A particle in a floor plan of twelve rectangles

A B C D ·
· · E F G
· H I J ·
K L · · ·

The columns are 2, 4, 4, 4 and 2 wide, and the rows, from the top, 1, 1, 4 and 4 high. Bound the lowest eigenvalue λ of the continuum −∇² in the lettered region, with ψ = 0 on its walls. How much does λ rise when one rectangle is removed?

Bounds, including those on each rise, are rounded outwards (lower ones down, upper ones up). Gaps and rises come from the printed bounds.

Enlarging the region lowers λ, so the enclosing 16×10 box gives λ ≥ π²(1/256 + 1/100) ≥ 0.1372. Rounding it into a disc of the same area 96 also lowers it (Faber–Krahn), so λ ≥ 2.4048²π/96 ≥ 0.1892. Along a wall-to-wall chord of length ℓ, the kinetic energy is at least π²/ℓ² per unit probability. Summed over the axis-parallel chords through a point, 1/ℓ² is 1/144 + 1/64 = 13/576 in H; 1/196 + 1/36 = 29/882 in C and D; 1/144 + 1/36 = 5/144 in I and J; 1/100 + 1/36 = 17/450 in E and F; 1/64 + 1/36 = 25/576 in L; 1/36 + 1/16 = 13/144 in K; and no less in A, B and G. So λ ≥ 13π²/576 ≥ 0.2227.

The inscribed 8×6 rectangle CDEFIJ gives λ ≤ 25π²/576 ≤ 0.4284. A better trial state mixes the normalized ground states of two rectangles, each extended by zero: u₁ on CDEFIJ (8×6, level 0.4284) and u₂ on HIJ (12×4, level 0.6854). Where they overlap, (∫uᵢuⱼ, ∫∇uᵢ·∇uⱼ) is (0.656, 0.225) for u₁u₂. These are rounded to the safe side, and ψ = 5u₁ + u₂ has ∫ψ² ≥ 32.56 and ∫|∇ψ|² ≤ 13.6454, so λ ≤ 0.4191.

Hersch's method gives each shared edge its own number p, and adds p∫ψ² over that edge to the energy on one side and −p∫ψ² on the other, which changes nothing in total. Each rectangle then separates into intervals with these Robin coefficients at their ends (∞ at walls), and λ is at least the lowest rectangle's level. The table gives each interval's two coefficients and its ground state, with rounded constants and coordinates measured within the rectangle, and adds up the exact levels, each rounded down.

rectangle | x ends: ground state | y ends: ground state | level ≥
A | (∞, −3.08): sinh(3.08x) | (∞, ∞): sin(πy) | −9.487 + 9.869 = 0.382
B | (3.08, −3.08): exp(3.08x) | (∞, ∞): sin(πy) | −9.487 + 9.869 = 0.382
C | (3.08, 0.13): sin(0.431x + 0.14) | (−0.94, ∞): sin(0.422(1−y)) | 0.185 + 0.177 = 0.362
D | (−0.13, ∞): sin(0.286(4−x)) | (−0.9, ∞): sin(0.542(1−y)) | 0.081 + 0.294 = 0.375
E | (∞, 0.22): sin(0.497x) | (−0.42, 0.94): sin(0.326(1−y) + 0.33) | 0.246 + 0.106 = 0.352
F | (−0.22, 3.08): sin(0.0879(4−x) + 0.029) | (−0.25, 0.9): sin(0.590(1−y) + 0.58) | 0.007 + 0.347 = 0.354
G | (−3.08, ∞): sinh(3.08(2−x)) | (∞, ∞): sin(πy) | −9.487 + 9.869 = 0.382
H | (∞, −0.1): sin(0.316x) | (0.25, ∞): sin(0.507(4−y)) | 0.099 + 0.257 = 0.356
I | (0.1, 0.1): cos(0.216x − 0.43) | (∞, 0.42): sin(0.555y) | 0.046 + 0.307 = 0.353
J | (−0.1, ∞): sin(0.316(4−x)) | (∞, 0.25): sin(0.507y) | 0.099 + 0.257 = 0.356
K | (∞, −0.66): sinh(0.506x) | (∞, ∞): sin(πy/4) | −0.256 + 0.616 = 0.360
L | (0.66, ∞): sin(0.601(4−x)) | (∞, −0.25): y | 0.360

Hence λ ≥ 0.352, set by E. Subdividing tightens this. Each row below uses the optimal p on its grid for the lower bound, and Rayleigh–Ritz with piecewise biquadratic functions for the upper one. Graded parts grow as 1:3:5:… from both ends.

parts per side | numbers p | functions | lower | upper | gap/upper | time
1 | 13 | 27 | 0.356 | 0.399 | 11% | 5 ms
2 equal | 74 | 149 | 0.376 | 0.395 | 4.8% | 20 ms
4 equal | 340 | 681 | 0.3853 | 0.3928 | 1.9% | 40 ms
8 equal | 1448 | 2897 | 0.3891 | 0.3923 | 0.82% | 0.1 s
8 graded | 1448 | 2897 | 0.3904 | 0.3920 | 0.41% | 0.2 s
16 graded | 5968 | 11937 | 0.39147 | 0.39193 | 0.12% | 0.8 s

The certificate's 0.352 closes 76% of the gap between the chords' 0.2227 and the upper bound 0.39193.

Removing a rectangle can only raise λ. The same method encloses the new level, here for seven of the rectangles, favouring the well-occupied ones, beside the (uncertified) probability that each held before. Rises are measured from [0.39147, 0.39193].

removed | probability | lower | upper | rise
A | <0.1% | 0.3911 | 0.3920 | at most 0.14%
C, which cuts off AB | 1.3% | 0.4573 | 0.4586 | 16% to 18%
E | 8.1% | 0.5411 | 0.5436 | 38% to 39%
F, which cuts off G | 5.9% | 0.4891 | 0.4920 | 24% to 26%
I, which cuts off HKL | 48% | 0.6334 | 0.6352 | 61% to 63%
J | 29% | 0.5232 | 0.5264 | 33% to 35%
L, which cuts off K | 1.0% | 0.3974 | 0.3979 | 1.3% to 1.7%